13 + 7 unequal charges on the sphere S² with the Gaussian core exp(−3r²)

20 classical particles lie on the unit sphere in ℝ³: 13 of kind A with charge q = 1 and 7 of kind B with charge q = 2. A pair at chord distance r has the energy qq′ times exp(−3r²). Enclose the lowest total energy E₀.

Bounds are rounded outwards (lower ones down, upper ones up). Unless stated otherwise, gaps come from the printed bounds.

With t = x·y = 1 − r²/2, two unit charges have f(t) = exp(6t − 6). The zonal polynomials of S² are P₁ = t, P₂ = (3t² − 1)/2, P₃ = (5t³ − 3t)/2, P₄ = (35t⁴ − 30t² + 3)/8, … By the addition theorem, Σ_ij z_i z_j P_k(t_ij) ≥ 0 for any weights z.

First take z = q. Then any h = Σ c_k P_k ≤ f with c₁, c₂, … ≥ 0 gives E₀ ≥ [729c₀ − 41h(1)]/2, as Σq = 27 and Σq² = 41. That is the Delsarte–Yudin problem for M = 729/41 ≈ 17.78 equal particles. If their low multipoles vanished, a particle's partners would have Σ t^j = M⟨t^j⟩ − 1, with the uniform average ⟨t^j⟩, that is −1, 4.9268, −1, 2.5561, −1, 1.5401, … The best h of degree m touches f at the nodes t of their Gauss or Radau rule, with weights w, and proves 20.5 Σ w f. The table uses the unrounded t and w.
m | t (w) | f(t) | lower bound
1 | −0.060 (16.78) | 0.001734 | 0.5
2 | −1 (4.14), 0.249 (12.64) | 6.144×10⁻⁶, 0.01103 | 2.85
3 | −0.611 (8.19), 0.466 (8.59) | 6.329×10⁻⁵, 0.04064 | 7.16
4 | −1 (1.77), −0.360 (8.27), 0.556 (6.74) | 6.144×10⁻⁶, 0.0002863, 0.06967 | 9.67
5 | −0.810 (4.19), −0.139 (7.04), 0.607 (5.55) | 1.925×10⁻⁵, 0.001076, 0.09463 | 10.925
6 | −1 (0.71), −0.706 (4.35), −0.076 (6.43), 0.617 (5.29) | 6.144×10⁻⁶, 3.591×10⁻⁵, 0.001575, 0.1003 | 11.098

A single h touches f at the same t for all pairs, whatever their charges. Instead give pairs of the kinds a and b their own h_ab = c_ab + Σ G_k[a, b] P_k ≤ f. If the matrices G_k are positive semidefinite, each multipole term T_k = ½ Σ_ij q_i q_j G_k[a_i, a_j] P_k(t_ij) is nonnegative, and E is a constant plus Σ_pairs qq′(f − h_ab) + Σ T_k. A certificate of degree 4, checked in interval arithmetic, is
h_AA = 0.05749 + 0.1597 P₁ + 0.1714 P₂ + 0.128 P₃ + 0.0587 P₄
h_AB = 0.05305 + 0.1369 P₁ + 0.1443 P₂ + 0.0992 P₃ + 0.0387 P₄
h_BB = 0.04748 + 0.1174 P₁ + 0.1215 P₂ + 0.0774 P₃ + 0.0257 P₄
The G_k pass an exact positivity test, with determinants 7.2×10⁻⁶, 2.6×10⁻⁶, 6.7×10⁻⁵, 1.1×10⁻⁵. The constant is qq′c_ab for each pair, less ½q² Σ_k G_k[a, a] for each particle:
E₀ ≥ 78 × 0.05749 + 182 × 0.05305 + 84 × 0.04748 − 6.5 × 0.5178 − 14 × 0.342 = 9.97394.

Semidefinite programs give the best certificates. The middle columns are the dual optimum's nearest shell with at least 0.05 partners, as t (partners), and are uncertified.
degree | A around A | A around B | B around B | lower bound | seconds
1 | −0.027 (12) | −0.058 (13) | −0.09 (6) | 0.6 | 0.06
2 | 0.295 (9.49) | 0.25 (9.24) | 0.205 (4.87) | 2.91 | 0.09
4 | 0.63 (5.85) | 0.551 (3.77) | 0.484 (3.51) | 9.99 | 0.2
5 | 0.703 (4.64) | 0.592 (2.97) | 0.518 (3.24) | 11.365 | 0.2
7 | 0.729 (4.44) | 0.61 (1.79) | 0.53 (3.87) | 11.699 | 0.3
12 | 0.733 (4.37) | 0.605 (1.74) | 0.537 (3.82) | 11.7319 | 0.6
20 | 0.733 (4.36) | 0.605 (1.74) | 0.537 (3.82) | 11.7325 | 0.99

The best of 800 numerical descents (point group C1) has its nearest pairs in these ranges (up to four in a row).
pairs | t (partners) | energy of all such pairs
A around A | 0.79 to 0.59 (4), 0.45 to 0.07 (3.85), 0.01 (0.15), −0.17 to −0.58 (3.08) | 5.5839
A around B | 0.69 to 0.54 (2.29), 0.27 (0.14), 0.13 to −0.42 (5.71), −0.53 to −0.97 (4.86) | 3.4090
B around B | 0.57 to 0.46 (3.43), −0.24 to −0.34 (2), −0.54 (0.29), −0.94 (0.29) | 2.8366
So 11.7325 ≤ E₀ ≤ 11.8295. Relative to the upper bound, the gap is 6.2% with a single h of degree 6, and with matrices 95% at degree 1, 75% at 2, 16% at 4, 3.9% at 5, 1.1% at 7, 0.83% at 12 and 0.82% at 20.

From unrounded values, the last gap comes from f − h on AB pairs (18%), f − h on BB pairs (13%), T₇ (13%), T₈ (11%) and other terms, each no larger (45% in all). In the degree-20 certificate, the top eigenvectors of G₁, G₂, …, times the charges, weight a B 1.71, 1.65, 1.54, 1.34, 0.98, 0.43, −0.41 times as much as an A, against the charge ratio 2.